Electrons at fillings 1/5, 2/5 and 2/3 of graphene's N = 2 Landau level, near a weaker dielectric

Spin-polarized electrons on the infinite plane are confined to graphene's N = 2 Landau level, with ν particles per flux quantum. Lengths are in magnetic lengths ℓ, and energies in e²/ℓ. A half-space with 0.25 times the host's permittivity begins at distance 3, which gives each unit charge an image 0.6. The pair potential is v(r) = 1/r + 0.6/√(r² + 36), with transform v̂(k) = 2π(1 + 0.6 exp(−6k))/k. The level's form factor is F = 1 − (3/4)x + (1/16)x², with x = k². We bound ε, the least interaction energy per particle less the uniform mean field, in this projected model.

Bounds are rounded outwards: lower ones and their terms down, and upper ones (the trial states' energies) up. Gaps and percentages come from the printed numbers.

The guiding centres Rⱼ have a structure factor s = ⟨|Σⱼ exp(ik·Rⱼ)|²⟩/N ≥ 0, averaged over angles and without the mean density's peak. Write x = k² and [f] = ∫s f exp(−x/2) dx. A particle has on average aₘ = 2ν − 2(−1)ᵐ + [Lₘ] ≥ 0 partners of relative angular momentum m, with Laguerre's Lₘ(x). The statistics make aₘ = 0 for even m. Pairs of holes can't be negative in number either, so aₘ ≥ 8 − 4/ν for odd m. With U = (1 − (3/4)x + (1/16)x²)² v̂/(4π), ε = ε₀ + [U]/2, where ε₀ = −½∫U exp(−x/2) dx = −0.40048, rounded down. Since s ≥ 0, any W ≤ U has [W] ≤ [U]. A certificate is a W whose moment the constraints bound from below. Interval arithmetic proves each inequality for all x > 0.

Those are the pair constraints. For three-fermion operators O, ⟨O†O + OO†⟩ ≥ 0 gives matrix conditions on the same unknowns. T2 is for a pair with odd m and a hole with angular momentum j about it, up to some m + j. Its diagonal is aₘ/4 + [ψ] ≥ 1, where ψ = 2(i!/(i + l)!) xˡ Lᵢ⁽ˡ⁾(x)² exp(−x/2), i = min(m, j) and l = |m − j|. T1 is for three particles, up to some total angular momentum, and starts with 3a₁ + a₃ ≥ 16 − 16/(3ν).

ν = 1/5.
W = 0.1129L₀ + 0.0279L₁ + 0.0639L₂ + 0.0524L₃ + 0.0269L₄ + 0.0056L₅ = 0.2896 − 0.4485x + 0.4385x²/2 − 0.216x³/6 + 0.0549x⁴/24 − 0.0056x⁵/120 ≤ U

x | 0.5 | 1 | 1.5 | 2 | 4 | 5.7 | 10 | 13.8
U | 0.2927 | 0.0489 | 0.0001 | 0.0221 | 0.2500 | 0.3243 | 0.0099 | 0.8769
W | 0.1158 | 0.0266 | −0.0001 | 0.0167 | 0.2374 | 0.3235 | −0.0621 | 0.8491

So [W] = 0.2356 − 0.5792ν + 0.0279a₁ + 0.0524a₃ + 0.0056a₅, and ε ≥ −0.40048 + 0.05988 = −0.34060.

ν = 2/5.
W = 0.0667L₀ + 0.0432L₂ + 0.0375L₃ + 0.0188L₄ + 0.0022L₅ = 0.1684 − 0.2851x + 0.2905x²/2 − 0.1347x³/6 + 0.0298x⁴/24 − 0.0022x⁵/120 ≤ U

x | 0.5 | 1 | 1.7 | 4 | 7.7 | 10 | 18.1
U | 0.2927 | 0.0489 | 0.0034 | 0.2500 | 0.2061 | 0.0099 | 7.336
W | 0.0594 | 0.0073 | 0.0033 | 0.2143 | 0.2044 | −0.0243 | 7.122

So [W] = 0.178 − 0.3368ν + 0.0375a₃ + 0.0022a₅, and ε ≥ −0.40048 + 0.02164 = −0.37884.

ν = 2/3.
W = 0.0699L₀ + 0.0452L₂ + 0.04L₃ + 0.0205L₄ + 0.0028L₅ = 0.1784 − 0.3064x + 0.3162x²/2 − 0.15x³/6 + 0.0345x⁴/24 − 0.0028x⁵/120 ≤ U

x | 0.5 | 1 | 1.7 | 4 | 7 | 10 | 16.3
U | 0.2927 | 0.0489 | 0.0034 | 0.2500 | 0.2665 | 0.0099 | 3.585
W | 0.0617 | 0.0065 | 0.0033 | 0.2265 | 0.2648 | −0.0339 | 3.548

So [W] ≥ 0.03333 + 0.04(a₃ − 2) + 0.0028(a₅ − 2), and ε ≥ −0.40048 + 0.01666 = −0.38382.

Upper bounds come from Hartree–Fock states. Uniform occupation gives νε₀, and each density wave adds its direct energy less its exchange.

State | ν = 1/5 | ν = 2/5 | ν = 2/3
uniform occupation | −0.0800 | −0.1601 | −0.2669
stripes | −0.2765 (period 5.7) | −0.3265 (period 5.6) | −0.3567 (period 5.5)
triangular Wigner crystal | −0.3122 | −0.3093 | −0.3552 (of holes)
triangular crystal of 2-particle bubbles | −0.2778 | −0.3366 | −0.3657 (of holes)
triangular crystal of 3-particle bubbles | −0.2066 | −0.3266 | −0.3527 (of holes)
triangular crystal of 4-particle bubbles | – | −0.3036 | −0.3338 (of holes)

Optimized lower bounds follow, first from the pair constraints up to a given m, and last with one group of them left out.

Constraints | ν = 1/5 | ν = 2/5 | ν = 2/3 | Time
s ≥ 0 alone | −0.4005 | −0.4005 | −0.4005 | –
m ≤ 1 | −0.4005 | −0.4005 | −0.4005 | 0.05 s
m ≤ 3 | −0.3773 | −0.3943 | −0.3950 | 0.08 s
m ≤ 5 | −0.3403 | −0.3785 | −0.3837 | 0.09 s
m ≤ 7 | −0.3376 | −0.3771 | −0.3836 | 0.1 s
m ≤ 11 | −0.3375 | −0.3769 | −0.3834 | 0.1 s
m ≤ 15 | −0.3372 | −0.3765 | −0.3832 | 0.2 s
m ≤ 19 | −0.3369 | −0.3763 | −0.3831 | 0.2 s
pairs and T1 to 15 | −0.3369 | −0.3744 | −0.3831 | 0.3 s
pairs and T2 to 4 | −0.3369 | −0.3762 | −0.3831 | 0.2 s
pairs and T2 to 10 | −0.3362 | −0.3689 | −0.3810 | 0.7 s
pairs and T1 to 15 and T2 to 16 | −0.3339 | −0.3655 | −0.3789 | 1.5 s
m ≤ 19 without the statistics' zeros | −0.3372 | −0.3784 | −0.3836 | –
m ≤ 19 without aₘ ≥ 0 | −0.3982 | −0.3988 | −0.3831 | –
m ≤ 19 without hole pairs | – | – | −0.3995 | –

With gaps relative to the best trial state's gain over uniform occupation:
At ν = 1/5, −0.3339 ≤ ε ≤ −0.3122 (9.3%); T1 and T2 close 12% of the gap that pairs leave.
At ν = 2/5, −0.3655 ≤ ε ≤ −0.3366 (16%); T1 and T2 close 27% of the gap that pairs leave.
At ν = 2/3, −0.3789 ≤ ε ≤ −0.3657 (13%); T1 and T2 close 24% of the gap that pairs leave.

The first amplitudes at the relaxations' optima are uncertified, and 0 means under 0.0005.

m | 1 | 3 | 5 | 7
pseudopotential Vₘ | 0.486 | 0.427 | 0.320 | 0.271
ν = 1/5: aₘ with pair constraints | 0 | 0 | 0 | 0.83
with T1 and T2 | 0 | 0 | 0.28 | 1.31
in the best trial state | 0.01 | 0.17 | 0.71 | 1.39
ν = 2/5: aₘ with pair constraints | 1.22 | 0 | 1.19 | 5.09
with T1 and T2 | 1.24 | 0.10 | 2.54 | 1.43
in the best trial state | 1.14 | 0.86 | 1.68 | 2.07
ν = 2/3: aₘ with pair constraints | 2.41 | 2.00 | 2.05 | 4.80
with T1 and T2 | 2.42 | 2.00 | 2.84 | 2.78
in the best trial state | 2.52 | 2.19 | 2.54 | 2.81